³⁶Ar in the d5/2–s1/2–d3/2 shell model with a Gaussian force

³⁶Ar is modelled as ten protons and ten neutrons outside an inert ¹⁶O core, in the finite basis of the orbits 0d5/2, 1s1/2 and 0d3/2 at ε = 0, 0.9 and 5.1 MeV. They interact only through the force v exp(−r₁₂²/(0.8 b)²), for oscillator orbitals of length b, with v = −48, −32, −8 and 20 MeV in triplet-even, singlet-even, triplet-odd and singlet-odd states. Bound the ground-state energy E, the lowest of 640 levels.

Bounds are rounded outwards (lower ones down, upper ones up). Gaps come from the printed numbers.

Diagonal elements of the interaction V, in MeV:
d5/2–d5/2, J = 0…5: −1.98, −1.19, −0.71, −1.04, −0.40, −2.24
d5/2–s1/2, J = 2, 3: −0.57, −2.08 (T = 0) and −0.90, −0.17 (T = 1)
d5/2–d3/2, J = 1…4: −3.43, −1.78, −0.85, −2.24 (T = 0) and −0.29, −0.46, −0.12, −1.22 (T = 1)
s1/2–s1/2, J = 0, 1: −1.65, −2.47
s1/2–d3/2, J = 1, 2: −2.08, −1.08 (T = 0) and −0.17, −0.66 (T = 1)
d3/2–d3/2, J = 0…3: −1.42, −1.11, −0.43, −1.82
Between J = 0 pairs in d5/2, s1/2, d3/2, V ≈ [−1.98, −0.61, −1.38; −0.61, −1.65, −0.49; −1.38, −0.49, −1.42].

Average over all determinants of protons (d5/2)⁶ (s1/2)² (d3/2)², neutrons (d5/2)⁶ (s1/2)² (d3/2)². Pair counts times means of the unrounded V, isospin 0 then 1, are 21·(−1.689) + 45·(−0.606) for d5/2–d5/2, 12·(−1.454) + 36·(−0.476) for d5/2–s1/2, 12·(−1.886) + 36·(−0.625) for d5/2–d3/2, 3·(−2.470) + 3·(−1.646) for s1/2–s1/2, 4·(−1.454) + 12·(−0.476) for s1/2–d3/2 and 2.5·(−1.610) + 3.5·(−0.593) for d3/2–d3/2. With Σε = 24, this centroid gives E ≤ −148.43.

H is the sum over 190 pairs of V + (ε₁ + ε₂)/19, whose lowest eigenvalues, with their (J, T), are at least −4.989 (1, 0), −3.277 (0, 1), −3.022 (3, 0) and −2.862 (2, 0). So E ≥ 190·(−4.989) ≥ −947.91.

Minimizing ⟨H⟩ over two-body density matrices that obey necessary conditions gives a lower bound. Coupled to good angular momentum, the matrix has 63 entries. D, Q and G require ⟨O†O⟩ ≥ 0 for O = aa, a†a† and a†a, and T1 and T2 require ⟨O†O + OO†⟩ ≥ 0 for a†a†a† and a†a†a, in blocks labelled by the rank and isospin of O. Where a row's optimum clearly violates a block not yet imposed, one is named.
conditions | blocks, largest size | E ≥ | gap | violated eigenvalue | time
D | 10, 5 | −947.86 | 17509% | G(0, 1): −15 | 20 ms
DQ | 20, 5 | −161.67 | 192% | G(0, 1): −0.37 | 50 ms
DG | 22, 8 | −156.36 | 75% | Q(2, 0): −0.15 | 80 ms
DQG | 32, 8 | −153.50 | 12% | T2(3/2, 1/2): −0.031 | 90 ms
+T1 | 45, 22 | −153.50 | 12% | T2(3/2, 1/2): −0.031 | 0.2 s
+T2 | 60, 66 | −153.14 | 3.7% | – | 0.9 s
From above, Hartree–Fock (0.1 s) gives −150.47 and diagonalization (640 states, 0.2 s) gives −152.97. So −153.14 ≤ E ≤ −152.97 MeV, with the lower bound from the +T2 row, whose own certificate isn't printed. Gaps to that upper bound are shares of 4.54 MeV, the trial state's gain below the centroid.

In the trial state, the DQG certificate's squares make up its gap of 0.53 MeV (G 57%, Q 43%). Of its 12 G blocks, these matter most. Listed, from unrounded values, are the lowest eigenvalue at the DQ optimum, the MeV lost if the block is dropped, its squares' value in the trial state, and the main transitions in its leading square.
block | eigenvalue | loss | value | transitions
(0, 1) | −0.37 | 1.1 | 0.03 | 54% d5/2→d5/2, 24% s1/2→s1/2, 22% d3/2→d3/2
(1, 0) | −0.36 | 0.71 | 0.01 | 84% d5/2→d5/2, 10% d3/2→d3/2
(3, 0) | −0.33 | 0.43 | 0.11 | 55% d3/2→d5/2, 32% d5/2→d5/2, 10% d3/2→d3/2
(2, 0) | −0.26 | 0.11 | 0.12 | 50% d3/2→d5/2, 34% d3/2→s1/2, 8% d5/2→s1/2
(1, 1) | −0.11 | 0.071 | 0.03 | 63% d3/2→d5/2, 17% d5/2→d5/2, 9% s1/2→s1/2

The orbits' occupations (uncertified), and the number of pairs in the fullest J = 0 isotriplet, with I the total spin:
optimum | d5/2 | s1/2 | d3/2 | pairs | ⟨I²⟩
DQ | 10.29 | 3.58 | 6.13 | 2.37 | −32.6
DQG | 11.57 | 3.80 | 4.64 | 3.29 | 0.05
+T1 | 11.57 | 3.80 | 4.64 | 3.29 | 0.05
+T2 | 11.57 | 3.84 | 4.60 | 3.17 | 0.1
Hartree–Fock | 11.83 | 3.85 | 4.32 | 2.92 | 8.8
diagonalization | 11.61 | 3.85 | 4.54 | 3.17 | 0

The lowest level of each of these spins, with the same H, has these two lower bounds and upper bound:
I | DQG | +T2 | E ≤
0 | −153.49 | −153.12 | −152.97
2 | −152.95 | −152.50 | −151.57
4 | −151.03 | −150.49 | −149.77
6 | −147.55 | −147.16 | −145.96
8 | −142.53 | −142.52 | −142.51
Above the I = 0 level, I = 2 lies at 0.47 to 1.55, I = 4 lies at 2.48 to 3.35 and I = 6 lies at 5.81 to 7.16 MeV, and I = 8 lies above it too.